Kerr modes with pair hopping on a tetrahedron

The a are boson annihilation operators, with no limit on the numbers n = a†a. Enclose the lowest eigenvalue E₀ of
  (a) H = 4a₁†a₁ + 4a₂†a₂ + 4a₃†a₃ + 4a₄†a₄ + 7a₁†²a₁² + 7a₂†²a₂² + 7a₃†²a₃² + 7a₄†²a₄² − (12a₁ + 12a₂ + 12a₃ + 12a₄ + 2a₂†²a₁² + a₃†²a₁² + 2a₄†²a₁² + a₃†²a₂² + 2a₄†²a₂² + a₄†²a₃² + h.c.)
  (b) H = 2a₁†a₁ + 2a₂†a₂ + 2a₃†a₃ + 2a₄†a₄ + 4a₁†²a₁² + 4a₂†²a₂² + 4a₃†²a₃² + 4a₄†²a₄² − (4a₁ + 4a₂ + 4a₃ + 4a₄ + a₂†²a₁² + a₃†²a₁² + a₄†²a₁² + a₃†²a₂² + a₄†²a₂² + a₄†²a₃² + h.c.)
  (c) H = a₁†a₁ + a₂†a₂ + a₃†a₃ + a₄†a₄ + 7a₁†²a₁² + 7a₂†²a₂² + 7a₃†²a₃² + 7a₄†²a₄² − (8a₁ + 8a₂ + 8a₃ + 8a₄ + a₂†²a₁² + 2a₃†²a₁² + 2a₄†²a₁² + 2a₃†²a₂² + 2a₄†²a₂² + a₄†²a₃² + h.c.)

Bounds are rounded outwards (lower ones down, upper ones up). Percentages come from the rounded numbers as printed.

(a) With |A|² = A†A, put each term that changes the n's into a square:
  2|a₁² − a₂²|² = 2a₁†²a₁² + 2a₂†²a₂² − (2a₂†²a₁² + h.c.)
  (1/12)|3a₁² − 4a₃²|² = (3/4)a₁†²a₁² + (4/3)a₃†²a₃² − (a₃†²a₁² + h.c.)
  2|a₁² − a₄²|² = 2a₁†²a₁² + 2a₄†²a₄² − (2a₄†²a₁² + h.c.)
  (1/12)|3a₂² − 4a₃²|² = (3/4)a₂†²a₂² + (4/3)a₃†²a₃² − (a₃†²a₂² + h.c.)
  2|a₂² − a₄²|² = 2a₂†²a₂² + 2a₄†²a₄² − (2a₄†²a₂² + h.c.)
  (1/6)|3a₃² − 2a₄²|² = (3/2)a₃†²a₃² + (2/3)a₄†²a₄² − (a₄†²a₃² + h.c.)
  |−4 + 3a₁|² = 16 + 9a₁†a₁ − (12a₁ + h.c.)
  |−4 + 3a₂|² = 16 + 9a₂†a₂ − (12a₂ + h.c.)
  (3/5)|−5 + 4a₃|² = 15 + (48/5)a₃†a₃ − (12a₃ + h.c.)
  |−4 + 3a₄|² = 16 + 9a₄†a₄ − (12a₄ + h.c.)
Since a†²a² = n(n − 1), what is left is −63 and a function of each whole number n:
  (9/4)n₁(n₁ − 1) − 5n₁ ≥ −11/2, at n₁ = 2
  (9/4)n₂(n₂ − 1) − 5n₂ ≥ −11/2, at n₂ = 2
  (17/6)n₃(n₃ − 1) − (28/5)n₃ ≥ −28/5, at n₃ = 1
  (7/3)n₄(n₄ − 1) − 5n₄ ≥ −16/3, at n₄ = 2
The squares are nonnegative, so adding all this gives E₀ ≥ −1274/15 ≥ −84.9334.

For an upper bound, take coherent states with α = (1.2, 1.2, 1, 1.2), which replace each a and a† by its α. Then ⟨H⟩ = 4·1.44 + 4·1.44 + 4 + 4·1.44 + 7·2.0736 + 7·2.0736 + 7 + 7·2.0736 − 24·1.2 − 24·1.2 − 24 − 24·1.2 − 4·2.0736 − 2·1.44 − 4·2.0736 − 2·1.44 − 4·2.0736 − 2·1.44 = −72.0976.

Hence −84.9334 ≤ E₀ ≤ −72.0976, a gap of 18% of the trial energy's depth below the vacuum (at 0).

(b) Take
  |a₁² − a₂²|² = a₁†²a₁² + a₂†²a₂² − (a₂†²a₁² + h.c.)
  |a₁² − a₃²|² = a₁†²a₁² + a₃†²a₃² − (a₃†²a₁² + h.c.)
  |a₁² − a₄²|² = a₁†²a₁² + a₄†²a₄² − (a₄†²a₁² + h.c.)
  |a₂² − a₃²|² = a₂†²a₂² + a₃†²a₃² − (a₃†²a₂² + h.c.)
  |a₂² − a₄²|² = a₂†²a₂² + a₄†²a₄² − (a₄†²a₂² + h.c.)
  |a₃² − a₄²|² = a₃†²a₃² + a₄†²a₄² − (a₄†²a₃² + h.c.)
  4|−1 + a₁|² = 4 + 4a₁†a₁ − (4a₁ + h.c.)
  4|−1 + a₂|² = 4 + 4a₂†a₂ − (4a₂ + h.c.)
  4|−1 + a₃|² = 4 + 4a₃†a₃ − (4a₃ + h.c.)
  4|−1 + a₄|² = 4 + 4a₄†a₄ − (4a₄ + h.c.)
What is left is −16 and
  n₁(n₁ − 1) − 2n₁ ≥ −2, at n₁ = 1
  n₂(n₂ − 1) − 2n₂ ≥ −2, at n₂ = 1
  n₃(n₃ − 1) − 2n₃ ≥ −2, at n₃ = 1
  n₄(n₄ − 1) − 2n₄ ≥ −2, at n₄ = 1
So E₀ ≥ −24.

For an upper bound, take coherent states with α = (1, 1, 1, 1). Then ⟨H⟩ = 2 + 2 + 2 + 2 + 4 + 4 + 4 + 4 − 8 − 8 − 8 − 8 − 2 − 2 − 2 − 2 − 2 − 2 = −20.

Hence −24 ≤ E₀ ≤ −20, a gap of 20% of the trial energy's depth below the vacuum (at 0).

(c) Take
  |a₁² − a₂²|² = a₁†²a₁² + a₂†²a₂² − (a₂†²a₁² + h.c.)
  2|a₁² − a₃²|² = 2a₁†²a₁² + 2a₃†²a₃² − (2a₃†²a₁² + h.c.)
  2|a₁² − a₄²|² = 2a₁†²a₁² + 2a₄†²a₄² − (2a₄†²a₁² + h.c.)
  2|a₂² − a₃²|² = 2a₂†²a₂² + 2a₃†²a₃² − (2a₃†²a₂² + h.c.)
  2|a₂² − a₄²|² = 2a₂†²a₂² + 2a₄†²a₄² − (2a₄†²a₂² + h.c.)
  |a₃² − a₄²|² = a₃†²a₃² + a₄†²a₄² − (a₄†²a₃² + h.c.)
  (4/3)|−3 + 2a₁|² = 12 + (16/3)a₁†a₁ − (8a₁ + h.c.)
  (4/3)|−3 + 2a₂|² = 12 + (16/3)a₂†a₂ − (8a₂ + h.c.)
  (4/3)|−3 + 2a₃|² = 12 + (16/3)a₃†a₃ − (8a₃ + h.c.)
  (4/3)|−3 + 2a₄|² = 12 + (16/3)a₄†a₄ − (8a₄ + h.c.)
What is left is −48 and
  2n₁(n₁ − 1) − (13/3)n₁ ≥ −14/3, at n₁ = 2
  2n₂(n₂ − 1) − (13/3)n₂ ≥ −14/3, at n₂ = 2
  2n₃(n₃ − 1) − (13/3)n₃ ≥ −14/3, at n₃ = 2
  2n₄(n₄ − 1) − (13/3)n₄ ≥ −14/3, at n₄ = 2
So E₀ ≥ −200/3 ≥ −66.6667.

For an upper bound, take coherent states with α = (1.2, 1.2, 1.2, 1.2). Then ⟨H⟩ = 1.44 + 1.44 + 1.44 + 1.44 + 7·2.0736 + 7·2.0736 + 7·2.0736 + 7·2.0736 − 16·1.2 − 16·1.2 − 16·1.2 − 16·1.2 − 2·2.0736 − 4·2.0736 − 4·2.0736 − 4·2.0736 − 4·2.0736 − 2·2.0736 = −54.4512.

Hence −66.6667 ≤ E₀ ≤ −54.4512, a gap of 22% of the trial energy's depth below the vacuum (at 0).